Bazley against Temple for masses 1/2, 1 and 20 and charges −3/2, −1 and 3

In the 3D continuum (ħ = 1), three particles with masses 1/2, 1 and 20 and charges −3/2, −1 and 3 have
H = p₁² + p₂²/2 + p₃²/40 + 3/(2r₁₂) − 9/(2r₁₃) − 3/r₂₃.
E is the bottom of the spectrum at zero total momentum.

Final and intermediate bounds are rounded outwards (lower ones down, upper ones up), with the masses around a fixed centre rounded up. Gaps come from the printed bounds.

1. Bazley's projection. Since p₃² = (p₁ + p₂)² = −p₁²/2 + p₂²/3 + (2/3)((3/2)p₁ + p₂)², the kinetic energy is at least that of masses 0.507 and 0.984 around a fixed centre. Without 3/(2r₁₂) the ground state is exp(−2.2815r₁₃ − 2.952r₂₃), at −5.133375 − 4.428 = −9.561375, and the next level is 3.321 higher. That alone gives E ≥ −9.562. The bare ground state has ⟨r₁₂⟩ = 3/4.563 + 3/5.904 − (3·2.2815² + 7·2.2815·2.952 + 3·2.952²)/(2·5.2335³) ≤ 0.8555, so by Cauchy–Schwarz 3/(2r₁₂) is at least (3/2)/0.8555 times its projector. That lifts this one state and leaves the next level where it is.
E ≥ −9.561375 + min((3/2)/0.8555, 3.321) ≥ −7.809. It also shows that H's second level is at least −6.241.

2. Unscreened exponents. For ψ = exp(−2.2r₁₃ − 2.86r₂₃),
Hψ/ψ = −9.25529 + 0.01/r₁₃ + 0.003/r₂₃ + 3/(2r₁₂) − 0.3146·cos θ, with θ the angle at 3.
1/r₁₃ has mean and standard deviation 2.2, and 1/r₂₃ has 2.86; cos θ has mean 0 and variance 1/3. These are independent. Particle 2's cloud has the potential 1/r − (2.86 + 1/r)e^(−5.72r), and ⟨1/r₁₂²⟩ = ∫k dk/((1 + k²/19.36)(1 + k²/32.7184))².
⟨1/r₁₂⟩ = 2.2·2.86·(2.2² + 3·2.2·2.86 + 2.86²)/5.06³ ≈ 1.54906
⟨1/r₁₂²⟩ = 2·6.292²·13.0196/3.3396² − 8·6.292⁴·ln(2.86/2.2)/3.3396³ ≈ 4.10924, so Var(1/r₁₂) ≈ 1.7097
⟨1/(r₁₂r₁₃)⟩ = 2.2²·2.86·7.92/5.06² ≈ 4.28189, so their covariance is about 0.87396
⟨1/(r₁₂r₂₃)⟩ = 2.86²·2.2·7.26/5.06² ≈ 5.10259, so their covariance is about 0.67228
⟨cos θ/r₁₂⟩ = 6.292²/5.06³ ≈ 0.30558
H's mean is −9.25529 + 0.01·2.2 + 0.003·2.86 + (3/2)·1.54906, between −6.902 and −6.901, so E ≤ −6.901. Its variance, about (0.01·2.2)² + (0.003·2.86)² + 0.3146²/3 + (9/4)·1.7097 + 0.03·0.87396 + 0.009·0.67228 − 0.9438·0.30558, is at most 3.625.
Temple's inequality, mean − variance/(second level − mean), gives E ≥ −6.902 − 3.625/(6.901 − 6.241) ≥ −12.395.

3. Screened exponents. For ψ = exp(−1.9r₁₃ − 2.6r₂₃),
Hψ/ψ = −7.24925 − 0.605/r₁₃ − 0.27/r₂₃ + 3/(2r₁₂) − 0.247·cos θ.
1/r₁₃ has mean and standard deviation 1.9, and 1/r₂₃ has 2.6.
⟨1/r₁₂⟩ = 1.9·2.6·(1.9² + 3·1.9·2.6 + 2.6²)/4.5³ ≈ 1.36558
⟨1/r₁₂²⟩ = 2·4.94²·10.37/3.15² − 8·4.94⁴·ln(2.6/1.9)/3.15³ ≈ 3.19804, so Var(1/r₁₂) ≈ 1.3332
⟨1/(r₁₂r₁₃)⟩ = 1.9²·2.6·7.1/4.5² ≈ 3.29089, so their covariance is about 0.69629
⟨1/(r₁₂r₂₃)⟩ = 2.6²·1.9·6.4/4.5² ≈ 4.05934, so their covariance is about 0.50883
⟨cos θ/r₁₂⟩ = 4.94²/4.5³ ≈ 0.26780
H's mean is −7.24925 − 0.605·1.9 − 0.27·2.6 + (3/2)·1.36558, between −7.053 and −7.052, so E ≤ −7.052. Its variance, about (0.605·1.9)² + (0.27·2.6)² + 0.247²/3 + (9/4)·1.3332 − 1.815·0.69629 − 0.81·0.50883 − 0.741·0.26780, is at most 2.960.
Temple's inequality gives E ≥ −7.053 − 2.960/(7.052 − 6.241) ≥ −10.703.

4. Retuned exponents, aimed at Temple's bound. For ψ = exp(−1.98r₁₃ − 2.7r₂₃),
Hψ/ψ = −7.84566 − 0.441/r₁₃ − 0.165/r₂₃ + 3/(2r₁₂) − 0.2673·cos θ.
1/r₁₃ has mean and standard deviation 1.98, and 1/r₂₃ has 2.7.
⟨1/r₁₂⟩ = 1.98·2.7·(1.98² + 3·1.98·2.7 + 2.7²)/4.68³ ≈ 1.421125
⟨1/r₁₂²⟩ = 2·5.346²·11.2104/3.3696² − 8·5.346⁴·ln(2.7/1.98)/3.3696³ ≈ 3.463117, so Var(1/r₁₂) ≈ 1.4435
⟨1/(r₁₂r₁₃)⟩ = 1.98²·2.7·7.38/4.68² ≈ 3.566636, so their covariance is about 0.75281
⟨1/(r₁₂r₂₃)⟩ = 2.7²·1.98·6.66/4.68² ≈ 4.389098, so their covariance is about 0.55206
⟨cos θ/r₁₂⟩ = 5.346²/4.68³ ≈ 0.27882
H's mean is −7.84566 − 0.441·1.98 − 0.165·2.7 + (3/2)·1.421125, between −7.033 and −7.032, so E ≤ −7.032. Its variance, about (0.441·1.98)² + (0.165·2.7)² + 0.2673²/3 + (9/4)·1.4435 − 1.323·0.75281 − 0.495·0.55206 − 0.8019·0.27882, is at most 2.740.
Temple's inequality gives E ≥ −7.033 − 2.740/(7.032 − 6.241) ≥ −10.497.

Result: −7.809 ≤ E ≤ −7.052. Relative to the trial state's total binding, 7.052, the gaps are 35.6% (no repulsion), 10.7% (Bazley), 75.8% (Temple, unscreened exponents), 51.8% (Temple, screened exponents) and 48.9% (Temple, retuned exponents). A large basis gives −7.124 (uncertified), 0.685 above the lower bound and 0.072 below the upper. By Eckart's inequality, the ground state's weight in exp(−1.9r₁₃ − 2.6r₂₃) is at least (7.052 − 6.241)/(7.809 − 6.241) ≥ 0.51.